A one-dimensional cluster A₄B₂ with contact forces

The real line holds four bosons A of mass 2 and two bosons B of mass 5. H = Σpᵢ²/2mᵢ + Σgᵢⱼδ(xᵢ − xⱼ) over 15 pairs (ħ = 1), where g(AA) = −1, g(AB) = −1 and g(BB) = 0. Is A₄B₂ stable, and where is the bottom E of its spectrum?

Decimal bounds, including those on the margin of stability, are rounded outwards (lower ones down, upper ones up). Percentages come from the printed bounds.

A pair of reduced mass μ has the cusp exp(−κ|x|), with κ = −μg: κ(AA) = 1 × 1 = 1, κ(AB) = 1 × 10/7 = 10/7 and κ(BB) = 0 × 5/2 = 0. So A₂ is bound at −½ × 1 × 1 = −1/2 and AB is bound at −½ × 10/7 × 1 = −5/7.

Hall–Post: the internal kinetic energy is the sum of the pairs' relative ones with weights (mᵢ + mⱼ)/18, and each weight divides that pair's energy. That gives E ≥ −6 × (1/2)/(2/9) − 8 × (5/7)/(7/18) = −2763/98 ≥ −28.1939.

Barta: E is at least the least Hψ/ψ of any positive ψ. The product ψ of the 15 cusps cancels every δ, and decays in each gap at the rate a = Σκ of the pairs spanning it. With vᵢ = −∂ᵢ ln ψ/mᵢ, the nine orderings up to reflection have
ordering | a | v | Hψ/ψ = −Σ½mv² | probability, rounded to sum to 1
AAAABB | 41/7, 68/7, 81/7, 80/7, 40/7 | −41/14, −27/14, −13/14, 1/14, 8/7, 8/7 | −965/49 | 0.0922
AAABAB | 41/7, 68/7, 81/7, 61/7, 40/7 | −41/14, −27/14, −13/14, 4/7, 3/2, 8/7 | −955/49 | 0.1209
AAABBA | 41/7, 68/7, 81/7, 61/7, 41/7 | −41/14, −27/14, −13/14, 4/7, 4/7, 41/14 | −1145/49 | 0.1180
AABAAB | 41/7, 68/7, 68/7, 61/7, 40/7 | −41/14, −27/14, 0, 1/2, 3/2, 8/7 | −885/49 | 0.1441
AABABA | 41/7, 68/7, 68/7, 61/7, 41/7 | −41/14, −27/14, 0, 1/2, 4/7, 41/14 | −1075/49 | 0.1406
AABBAA | 41/7, 68/7, 68/7, 68/7, 41/7 | −41/14, −27/14, 0, 0, 27/14, 41/14 | −1205/49 | 0.0630
ABAAAB | 41/7, 61/7, 68/7, 61/7, 40/7 | −41/14, −4/7, −1/2, 1/2, 3/2, 8/7 | −755/49 | 0.1606
ABAABA | 41/7, 61/7, 68/7, 61/7, 41/7 | −41/14, −4/7, −1/2, 1/2, 4/7, 41/14 | −135/7 | 0.0783
BAAAAB | 40/7, 61/7, 68/7, 61/7, 40/7 | −8/7, −3/2, −1/2, 1/2, 3/2, 8/7 | −565/49 | 0.0823
The least value, in AABBAA, proves E ≥ −1205/49 ≥ −24.5919. The probabilities go as 1/Πa, halved for AABBAA, ABAABA and BAAAAB with no separate mirror image, and averaging with their unrounded values gives E ≤ −19.0996.

The v need not be a gradient. Squaring ∂ᵢ + mᵢvᵢ proves E ≥ −max Σ½mv² whenever the separation speeds of two neighbours, before and after their exchange, add up to at least −2g: 2 for AA, 2 for AB and 0 for BB. The optimum rounds to this, with v reversed and negated in mirror images.
ordering | v | Σ½mv²
AAAABB | −2.93, −1.93, −0.93, 0.07, 1.14, 1.14 | 19.6776
AAABAB | −2.9, −1.9, −0.9, 0.39, 1.32, 1.38 | 19.71365
AAABBA | −2.8, −1.8, −0.8, 0.57, 0.57, 2.51 | 19.6446
AABAAB | −2.86, −1.86, −0.33, 0.38, 1.38, 1.51 | 19.6605
AABABA | −2.78, −1.78, −0.19, 0.44, 0.78, 2.65 | 19.72415
AABBAA | −2.66, −1.66, 0, 0, 1.66, 2.66 | 19.6624
ABAAAB | −2.81, −1.02, −0.55, 0.45, 1.45, 1.62 | 19.6656
ABAABA | −2.74, −0.91, −0.5, 0.5, 0.91, 2.74 | 19.6557
BAAAAB | −1.71, −1.5, −0.5, 0.5, 1.5, 1.71 | 19.6205
In AABABA, for instance, AA has 2 × 1 = 2, AB has 1.59 + 0.41 = 2 with ABAABA, BA has 0.63 + 1.37 = 2 with AAABBA, AB has 0.34 + 1.66 = 2 with AABBAA and BA has 1.87 + 0.13 = 2 with AABAAB. Hence E ≥ −19.72415.

For an upper bound, let the rate in a gap depend freely on the two groups that it separates: a = 5.6 for A–A₃B₂, 6.9 for B–A₄B, 9.4 for A₂–A₂B₂, 9.5 for AB–A₃B, 11.7 for B₂–A₄, 11.4 for A₃–AB₂ and 10.4 for A₂B–A₂B.
ordering | probability | v | Σ½mv² | contacts Σga
AAAABB | 0.0971 | −2.8, −1.9, −1, −0.15, 0.96, 1.38 | 19.54 | −5.6 − 9.4 − 11.4 − 11.7 = −38.1
AAABAB | 0.1195 | −2.8, −1.9, −1, 0.38, 1.3, 1.38 | 19.26 | −5.6 − 9.4 − 11.4 − 9.5 − 6.9 = −42.8
AAABBA | 0.1473 | −2.8, −1.9, −1, 0.38, 0.78, 2.8 | 22.17 | −5.6 − 9.4 − 11.4 − 5.6 = −32
AABAAB | 0.1310 | −2.8, −1.9, −0.2, 0.45, 1.3, 1.38 | 18.20 | −5.6 − 9.4 − 10.4 − 9.5 − 6.9 = −41.8
AABABA | 0.1614 | −2.8, −1.9, −0.2, 0.45, 0.78, 2.8 | 21.11 | −5.6 − 9.4 − 10.4 − 9.5 − 5.6 = −40.5
AABBAA | 0.0816 | −2.8, −1.9, −0.2, 0.2, 1.9, 2.8 | 23.10 | −5.6 − 9.4 − 9.4 − 5.6 = −30
ABAAAB | 0.1296 | −2.8, −0.78, −0.45, 0.45, 1.3, 1.38 | 16.22 | −5.6 − 9.5 − 10.4 − 9.5 − 6.9 = −41.9
ABAABA | 0.0799 | −2.8, −0.78, −0.45, 0.45, 0.78, 2.8 | 19.13 | −5.6 − 9.5 − 10.4 − 9.5 − 5.6 = −40.6
BAAAAB | 0.0526 | −1.38, −1.3, −0.45, 0.45, 1.3, 1.38 | 13.31 | −6.9 − 9.5 − 10.4 − 9.5 − 6.9 = −43.2
The unrounded entries give E ≤ −19.4636, and sums of 3, 8 and 24 such functions, which lack in–out correlation between identical particles, give −19.5202, −19.5324 and −19.5455 (1.4 s).

Against E ≤ −19.5455, relative gaps are 44% for Hall–Post, 26% for Barta and 0.67% for the unrounded v, whose bound is −19.6760 (40 ms). Uncertified, the optimum's multipliers (and the trial state) give probability 0.176 (0.167) to AABABA, 0.164 (0.151) to AAABBA and 0.123 (0.130) to AABAAB, the trial state's three likeliest orderings, while ⟨δ⟩ is 2.59 (2.56) for AA, 2.97 (2.96) for AB and 2.67 (2.83) for BB.

The same bound on the fragments gives thresholds of at least −11.7170 for B + A₄B, at least −11.0405 for A + A₃B₂, at least −6.7881 for AB + A₃B, at least −5.7040 for A₂ + A₂B₂, at least −5.1456 for A₂B + A₂B, −5 for B₂ + A₄ and at least −3.6809 for A₃ + AB₂. So A₄B₂ is stable, by at least 7.8285, or about 40% of |E|.